One electron on the bare nuclei of CH₇FSi₂ (SMILES FC([SiH3])[SiH3])

The 11 nuclei of CH₇FSi₂ are fixed by this idealized Z-matrix, in bohr and degrees:
F1
C2 F1 2.6
Si3 C2 3.45 F1 110
Si4 C2 3.45 F1 110 Si3 115
H5 C2 2.05 F1 107 Si3 −120
H6 Si3 2.8 C2 111 F1 180
H7 Si3 2.8 C2 111 F1 −60
H8 Si3 2.8 C2 113 F1 60
H9 Si4 2.8 C2 111 F1 180
H10 Si4 2.8 C2 113 F1 −60
H11 Si4 2.8 C2 111 F1 60
One nonrelativistic electron in ℝ³ has H = −½Δ − Σ Zᵢ/rᵢ in atomic units. We enclose the deepest levels of this ion, CH₇FSi₂⁴⁹⁺.

Bounds are rounded outwards (lower ones down, upper ones up). Percentages come from the printed numbers.

Near a nucleus Z, the other 10 attract by Φ + U₁ + U₂ + …, where the multipole Uₗ has the angular mean square (Mₗrˡ)²/(2l+1), so M₁ is the field. Its 1s level should be near e = −Z²/2 − Φ. Distances are shown rounded, but all sums use them unrounded.
F1: Φ = 6/2.6 + 2×14/4.98 + 1/3.75 + 2×1/7.36 + 2×1/5.91 + 2×1/5.99 ≈ 9.141, so e ≈ −49.641. The fields, 0.89 from C2, 0.56 from Si3, 0.56 from Si4, 0.071 from H5 and 6 more, combine to M₁ = 1.94; M₂ = 0.448 and M₃ = 0.131.
Si3: Φ = 9/4.98 + 6/3.45 + 14/5.47 + 1/4.59 + 3×1/2.8 + 2×1/6.18 + 1/7.99 ≈ 7.845, so e ≈ −105.845. The fields, 0.50 from C2, 0.47 from Si4, 0.36 from F1, 0.13 from H6 and 6 more, combine to M₁ = 1.17; M₂ = 0.210 and M₃ = 0.076.
Si4: Φ = 9/4.98 + 6/3.45 + 14/5.47 + 1/4.69 + 2×1/6.18 + 1/7.99 + 3×1/2.8 ≈ 7.840, so e ≈ −105.840. The fields, 0.50 from C2, 0.47 from Si3, 0.36 from F1, 0.13 from H9 and 6 more, combine to M₁ = 1.17; M₂ = 0.210 and M₃ = 0.076.

Cutting space into disjoint balls and their exterior, with Neumann conditions, lowers every level. For a nucleus alone in a ball of radius d, the slopes of hydrogen's regular s and p solutions at Zd give floors, in units of Z²: Si (d = 1) has its first two levels above −0.501×196 and −0.127×196; F (d = 1.1) has its first two levels above −0.501×81 and −0.142×81; C (d = 0.7) has no level under −0.522×36; H (d = 0.6) has no level under −2.557. In C2's ball the others attract by at most Σ Z/(distance − 0.7) ≈ 9/1.9 + 2×14/2.75 + 1/1.35 + 4×1/4.46 + 2×1/4.52, which rounds up to 17.0. The exterior's potential is harmonic, so it is lowest on some ball's surface. For each ball, here are that attraction, the floors under its first two levels, and the floor under the potential on its surface.
ball | others | first | second | surface
F1 | 12.8 | −53.4 | −24.4 | −21.0
C2 | 17.0 | −35.8 | – | −25.6
Si3, Si4 | 10.4 | −108.6 | −35.3 | −24.4
H5 (the worst H) | 15.1 | −17.7 | – | −16.8
So at most 3 levels lie under ρ = −35.8, set by C2's first level, and the ground energy is at least −108.6, against −1250 for the united atom. The balls tried give no ρ a full hartree above the 1s levels of C, so those aren't enclosed.

With that count, Temple's lower bound lies about σ²/(−35.8 − e) under the energy of a trial function with variance σ². A plain 1s has σ² ≈ M₁²/Z² + 9M₂²/2Z⁴ + 45M₃²/Z⁶. The factor 1 + Σ Uₗ(1/(lZ²) + r/((l+1)Z)), over l ≤ L, cancels those multipoles and gains about 9M₁²/4Z⁴ + 15M₂²/2Z⁶ + 525M₃²/8Z⁸.
F1: σ² ≈ 1.94²/81 + 0.448²/1458 + 0.131²/11810 ≈ 0.047, and with every remainder bounded it is at most 0.047, costing 0.047/13.8 = 0.0034. Polarizing gains 0.0013 + 2.8×10⁻⁶ + 2.6×10⁻⁸, and leaves σ² ≤ 0.00021, 1.5×10⁻⁵, 1.3×10⁻⁵ for L = 1, 2, 3.
Si3: σ² ≈ 1.17²/196 + 0.210²/8537 + 0.076²/167323 ≈ 0.0070, and with every remainder bounded it is at most 0.0070, costing 0.0070/70.0 = 0.00010. Polarizing gains 8.0×10⁻⁵ + 4.4×10⁻⁸ + 2.6×10⁻¹⁰, and leaves σ² ≤ 5.9×10⁻⁶, 8.4×10⁻⁸, 4.7×10⁻⁸ for L = 1, 2, 3.
Si4: σ² ≈ 1.17²/196 + 0.210²/8537 + 0.076²/167323 ≈ 0.0070, and with every remainder bounded it is at most 0.0070, costing 0.0070/70.0 = 0.00010. Polarizing gains 8.0×10⁻⁵ + 4.4×10⁻⁸ + 2.6×10⁻¹⁰, and leaves σ² ≤ 5.9×10⁻⁶, 8.4×10⁻⁸, 4.7×10⁻⁸ for L = 1, 2, 3.

Lehmann's method treats the 3 functions together: if (H−λ)(H−ρ) is negative on the span of m of them, m levels lie between λ and ρ. Terms between sites are bounded by Cauchy–Schwarz. This and Ritz's upper bounds take 0.3 s of interval arithmetic. The table has each level's enclosure without polarization, its widths before rounding as L grows, and the best enclosure.
level | near | L=0 | widths at L=1, 2, 3 | best | width/Φ
1 | Si3 | [−105.844867, −105.844766] | 8×10⁻⁸, 1×10⁻⁹, 6×10⁻¹⁰ | [−105.844846963, −105.844846961] | 3×10⁻⁸%
2 | Si4 | [−105.840180, −105.840079] | 8×10⁻⁸, 1×10⁻⁹, 6×10⁻¹⁰ | [−105.840159266, −105.840159264] | 3×10⁻⁸%
3 | F1 | [−49.6446, −49.6411] | 1×10⁻⁵, 9×10⁻⁷, 8×10⁻⁷ | [−49.6424332, −49.6424323] | 1×10⁻⁵%

Only the rounding of the Z-matrix makes Φ differ within {Si3, Si4}, which symmetry would make equivalent. To more digits F1's e is in [−49.6411391, −49.6411390], so level 3 lies between 0.00129 and 0.00130 below it. The balls' −108.6 was 2.6% too low.